Electron capture from Li²⁺ (n = 3) into Na¹⁰⁺ (n = 9)

An electron in ℝ³ has H = −½Δ − 11/r_A − 3/r_B in atomic units, with A and B fixed R apart. In ξ = (r_A+r_B)/R and η = (r_B−r_A)/R, the level 11nσ of NaLi¹³⁺ has axial angular momentum m = 0, no node in ξ and 10 nodes in η, and 12oσ has one more in η (the names are those of the united atom). How close do their energies E come for 25 ≤ R ≤ 40?

Bounds are rounded outwards (lower ones down, upper ones up). Percentages and the tables' bounds on the gap come from the printed numbers.

A's n = 9 parabolic state with n₁ = 0, n₂ = 8 has E ≈ −121/162 − 3/R − 324/(11R²) − 305.3/R³, and B's n = 3 state with n₂ = 2 has E ≈ −1/2 − 11/R − 33/R² − 88/R³. To order 1/R these uncertified curves meet at 8/(20/81) = 32.4, and with all their terms at 32.0. Their combinations have 8 + 2 = 10 or 11 nodes in η.

With E = −2p²/R², 2r_Ar_B(H−E) is the sum of X = −∂(ξ²−1)∂ + p²(ξ²−1) − 14Rξ on ξ > 1 and Y = −∂(1−η²)∂ + p²(1−η²) − 8Rη on |η| < 1. Both levels use X's lowest eigenvalue α, with Y's eleventh or twelfth β. Those never coincide, so 11nσ and 12oσ can't cross. As α + β grows with p and vanishes at a level, the level is above a trial energy exactly when α + β > 0 there. On Laguerre and Legendre series, X and Y are diagonal plus a sum of squares. Dropping the squares beyond a cut gives exact floors under α and β, and zeroing the coefficients beyond it gives ceilings.
At R = 31.415 and p = 20.943, 11nσ has α ≤ −408.79 and β ≤ 408.75, so α + β ≤ −0.04, and 12oσ has α ≥ −408.80 and β ≥ 408.83, so α + β ≥ 0.03. In Y, 438.6(1−η²) − 251.3η crests at η = −0.29 with the value 474.6, 65.9 above 11nσ's β ≈ 408.7, so the electron has to tunnel from B to A.

At 31.415, cuts at N Laguerre and L Legendre terms give:
N | L | 11nσ | 12oσ | apart by at least | time
2 | 24 | [−1.29, −0.88] | [−1.11, −0.85] | overlap | 20 ms
2 | 27 | [−0.931, −0.888] | [−0.931, −0.882] | overlap | 20 ms
3 | 30 | [−0.88990, −0.88894] | [−0.88898, −0.88853] | overlap | 20 ms
3 | 33 | [−0.88917, −0.88903] | [−0.88881, −0.88868] | 0.00022 | 20 ms
4 | 33 | [−0.889047, −0.889037] | [−0.888695, −0.888686] | 0.000342 | 30 ms
4 | 36 | [−0.889040, −0.889039] | [−0.888689, −0.888687] | 0.00035 | 20 ms

From 25 to 40 the two trade places. The last column has each one's probability (uncertified) of being on B's side of the crest in Y's potential.
R | 11nσ | 12oσ | gap ≤ | on B
25 | [−1.007, −1.006] | [−0.957, −0.956] | 0.051 | 0.97, 0.06
31.3 | [−0.89051, −0.89050] | [−0.88964, −0.88963] | 0.00088 | 0.95, 0.05
31.37 | [−0.88957, −0.88956] | [−0.88911, −0.88910] | 0.00047 | 0.82, 0.18
31.415 | [−0.8890391, −0.8890390] | [−0.8886879, −0.8886878] | 0.000352 | 0.48, 0.52
31.45 | [−0.88872, −0.88871] | [−0.88829, −0.88828] | 0.00044 | 0.20, 0.80
31.55 | [−0.8880, −0.8879] | [−0.8870, −0.8869] | 0.0011 | 0.03, 0.97
40 | [−0.848, −0.847] | [−0.798, −0.797] | 0.051 | <0.01, >0.99

A table says nothing between its rows, but the product RE falls as R grows, by the virial theorem. So on a stretch [x, y] the gap is at least (y × 12oσ's floor at y − x × 11nσ's ceiling at x)/y. For instance,
on [37.8, 40], (37.8×0.855 − 40×0.798)/40 ≥ 0.00997;
on [36.2, 37.8], (36.2×0.862 − 37.8×0.817)/37.8 ≥ 0.00851;
on [35, 36.2], (35×0.867 − 36.2×0.833)/36.2 ≥ 0.00525;
on [31.4194, 31.4263], (31.4194×0.88899 − 31.4263×0.88857)/31.4263 ≥ 0.000224;
on [31.4127, 31.4194], (31.4127×0.88906 − 31.4194×0.88865)/31.4194 ≥ 0.000220;
on [31.4059, 31.4127], (31.4059×0.88913 − 31.4127×0.88872)/31.4127 ≥ 0.000217;
on [26.6, 27.9], (26.6×0.97 − 27.9×0.92)/27.9 ≥ 0.00480;
on [25, 26.6], (25×1.006 − 26.6×0.935)/26.6 ≥ 0.0104.
47 stretches prove a gap of at least 0.000200, 77 stretches (1.7 s) prove 0.000320, and 139 stretches (3.3 s) prove 0.000345. So the least gap is in [0.000345, 0.000352], which fixes it to 2.0%; its top end is 0.070% of Li²⁺'s n = 3 binding energy.

The slopes of the two series differ by 8/R² + 7.09/R³ − 652/R⁴ = 0.00767 at R = 31.4. With that, Landau–Zener theory (no bound) gives even odds of capture in one passage at the radial speed π(0.000352)²/(2 ln 2 × 0.00767) = 3.7×10⁻⁵.